A sum of squares for spinless fermions on a star with four arms

The c are fermion operators, and n = c†c. There are N particles. Enclose the lowest eigenvalue E₀ of
  (a) H = −n₁n₂ − n₁n₃ − n₁n₄ − n₁n₅ − (3c†₁c₂ + 3c†₁c₃ + 3c†₁c₄ + 3c†₁c₅ + h.c.); N = 2
  (b) H = 2n₁n₂ + 2n₁n₃ + 2n₁n₄ + 2n₁n₅ − (c†₁c₂ + c†₁c₃ + c†₁c₄ + c†₁c₅ + h.c.); N = 3

Bounds are rounded outwards (lower ones down, upper ones up). Unless stated otherwise, percentages come from the rounded numbers as printed.

(a) The aim is to write the energy as a constant plus squares A†A, whose means cannot be negative. H is unchanged by complex conjugation and the site permutations (2 3 4 5) and (2 3). Average the ground state over the group that these generate, and write ≃ between operators that then have equal means. Then H ≃ −24c†₁c₂ − 4n₁n₂. Take
  A₁ = 9c₁ − 4c₂ − 4c₃ − 4c₄ − 4c₅ − 3n₄c₁
    A₁†A₁ = 81n₁ + 16n₂ + 16n₃ + 16n₄ + 16n₅ − 45n₁n₄ − (36c†₁c₂ + 36c†₁c₃ + 36c†₁c₄ + 36c†₁c₅ − 16c†₂c₃ − 16c†₂c₄ − 16c†₂c₅ − 16c†₃c₄ − 16c†₃c₅ − 16c†₄c₅ − 12n₄c†₁c₂ − 12n₄c†₁c₃ − 12n₄c†₁c₅ + h.c.) ≃ 81n₁ + 64n₂ − 288c†₁c₂ + 192c†₂c₃ − 45n₁n₂ + 72n₂c†₁c₃
  A₂ = 8c†₁ + 4c†₂ + 4c†₃ + 4c†₄ + 4c†₅ + 3n₂c†₁
    A₂†A₂ = 128 − 64n₁ + 41n₂ − 16n₃ − 16n₄ − 16n₅ − 57n₁n₂ − (44c†₁c₂ + 32c†₁c₃ + 32c†₁c₄ + 32c†₁c₅ + 16c†₂c₃ + 16c†₂c₄ + 16c†₂c₅ + 16c†₃c₄ + 16c†₃c₅ + 16c†₄c₅ + 12n₂c†₁c₃ + 12n₂c†₁c₄ + 12n₂c†₁c₅ + h.c.) ≃ 128 − 64n₁ − 7n₂ − 280c†₁c₂ − 192c†₂c₃ − 57n₁n₂ − 72n₂c†₁c₃
  (Σn − 2) ≃ −2 + n₁ + 4n₂, whose mean is 0
Let W = A₁†A₁ + A₂†A₂ − 14(Σn − 2), and compare it with the energy term by term:
operator | coefficient in W | in 24H
c†₁c₂ | −288 − 280 = −568 | −576
n₁n₂ | −45 − 57 = −102 | −96
n₁ | 81 − 64 − 14 = 3 | 0
n₂ | 64 − 7 − 14·4 = 1 | 0
c†₂c₃ | 192 − 192 = 0 | 0
n₂c†₁c₃ | 72 − 72 = 0 | 0
1 | 128 − 14·(−2) = 156 | 0
So 24H ≃ W − 156 − 3n₁ − n₂ − 8c†₁c₂ + 6n₁n₂. As ⟨W⟩ ≥ 0 and products of n's have means in [0, 1] and the other terms in [−½, ½], E₀ ≥ (−156 − 3 − 1 − 4)/24 = −41/6 ≥ −6.8334.

For an upper bound, take the state (unnormalized; a ket lists its sites' occupations, and its own creation operators stand in the order of those sites):
  5|11000⟩ − 3|10100⟩ − |10010⟩ − |10001⟩ − 4|01100⟩ − 3|01010⟩ − 3|01001⟩ + |00110⟩ + |00101⟩ on sites 1, 2, 3, 4 and 5, with ⟨c†₁c₂⟩ = ⟨c†₁c₃⟩ = ⟨c†₁c₄⟩ = ⟨c†₁c₅⟩ = 1/4, ⟨n₁n₂⟩ = 25/72, ⟨n₁n₃⟩ = 1/8, ⟨n₁n₄⟩ = ⟨n₁n₅⟩ = 1/72
This gives −24·(1/4) = −6 from the hopping and −25/72 − 1/8 − 2·(1/72) = −1/2 from the interaction. So ⟨H⟩ = −13/2 = −6.5.

Hence −6.8334 ≤ E₀ ≤ −6.5, a gap of 5.6% of the energy that the trial state gains by hopping (6). Numerically (uncertified) E₀ ≈ −6.5208, so the lower bound has 94% of the slack. Of the unrounded lower bound's slack in the ground state, in shares rounded to add up, the squares in turn hold 18%, 18%, and the leftover terms 64%.

(b) Average as before. Then H ≃ −8c†₁c₂ + 8n₁n₂. Take
  A₁ = n₁c₂ + n₁c₃ + n₁c₄ + n₁c₅
    A₁†A₁ = n₁n₂ + n₁n₃ + n₁n₄ + n₁n₅ + (n₁c†₂c₃ + n₁c†₂c₄ + n₁c†₂c₅ + n₁c†₃c₄ + n₁c†₃c₅ + n₁c†₄c₅ + h.c.) ≃ 4n₁n₂ + 12n₁c†₂c₃
  A₂ = 11c†₁ + 3c†₂ + 3c†₃ + c†₄ + 3c†₅ + 3n₁c†₂ + 3n₁c†₃ + 3n₁c†₅ − 9n₄c†₁
    A₂†A₂ = 149 − 40n₁ − 9n₂ − 9n₃ − 118n₄ − 9n₅ − 27n₁n₂ − 27n₁n₃ + 117n₁n₄ − 27n₁n₅ − (66c†₁c₂ + 66c†₁c₃ + 2c†₁c₄ + 66c†₁c₅ + 9c†₂c₃ + 3c†₂c₄ + 9c†₂c₅ + 3c†₃c₄ + 9c†₃c₅ + 3c†₄c₅ + 27n₁c†₂c₃ + 3n₁c†₂c₄ + 27n₁c†₂c₅ + 3n₁c†₃c₄ + 27n₁c†₃c₅ + 3n₁c†₄c₅ − 54n₄c†₁c₂ − 54n₄c†₁c₃ − 54n₄c†₁c₅ + h.c.) ≃ 149 − 40n₁ − 145n₂ − 400c†₁c₂ − 72c†₂c₃ + 36n₁n₂ − 180n₁c†₂c₃ + 324n₂c†₁c₃
  A₃ = 2n₁ − 2c†₁c₂ − 2c†₁c₄ − 2c†₁c₅ + 9n₁n₃
    A₃†A₃ = 4n₁ + 4n₂ + 4n₄ + 4n₅ − 4n₁n₂ + 117n₁n₃ − 4n₁n₄ − 4n₁n₅ − (4c†₁c₂ + 4c†₁c₄ + 4c†₁c₅ − 4c†₂c₄ − 4c†₂c₅ − 4c†₄c₅ + 4n₁c†₂c₄ + 4n₁c†₂c₅ + 4n₁c†₄c₅ + 18n₃c†₁c₂ + 18n₃c†₁c₄ + 18n₃c†₁c₅ + h.c.) ≃ 4n₁ + 12n₂ − 24c†₁c₂ + 24c†₂c₃ + 105n₁n₂ − 24n₁c†₂c₃ − 108n₂c†₁c₃
  (Σn − 3) ≃ −3 + n₁ + 4n₂, whose mean is 0
Let W = 21A₁†A₁ + A₂†A₂ + 3A₃†A₃ + 28(Σn − 3):
operator | in W | in 60H
c†₁c₂ | −400 + 3·(−24) = −472 | −480
n₁n₂ | 21·4 + 36 + 3·105 = 435 | 480
n₁c†₂c₃ | 21·12 − 180 + 3·(−24) = 0 | 0
n₁ | −40 + 3·4 + 28 = 0 | 0
n₂ | −145 + 3·12 + 28·4 = 3 | 0
c†₂c₃ | −72 + 3·24 = 0 | 0
n₂c†₁c₃ | 324 + 3·(−108) = 0 | 0
1 | 149 + 28·(−3) = 65 | 0
So 60H ≃ W − 65 − 3n₂ − 8c†₁c₂ + 45n₁n₂. Thus E₀ ≥ (−65 − 3 − 4)/60 = −6/5 = −1.2.

For an upper bound, take the state:
  |11100⟩ − |11010⟩ + |10110⟩ + 4|01110⟩ + 2|01101⟩ − |01011⟩ + |00111⟩ on sites 1, 2, 3, 4 and 5, with ⟨c†₁c₂⟩ = ⟨c†₁c₃⟩ = ⟨c†₁c₄⟩ = ⟨c†₁c₅⟩ = 4/25, ⟨n₁n₂⟩ = ⟨n₁n₃⟩ = ⟨n₁n₄⟩ = 2/25, ⟨n₁n₅⟩ = 0
This gives −8·(4/25) = −32/25 from the hopping and 6·(2/25) = 12/25 from the interaction. So ⟨H⟩ = −4/5 = −0.8.

Hence −1.2 ≤ E₀ ≤ −0.8, a gap of 31% of the energy that the trial state gains by hopping (1.28). Numerically E₀ ≈ −0.8284, so the lower bound has 93% of the slack. The squares hold 0%, 49%, 21%, and the leftover terms 30%.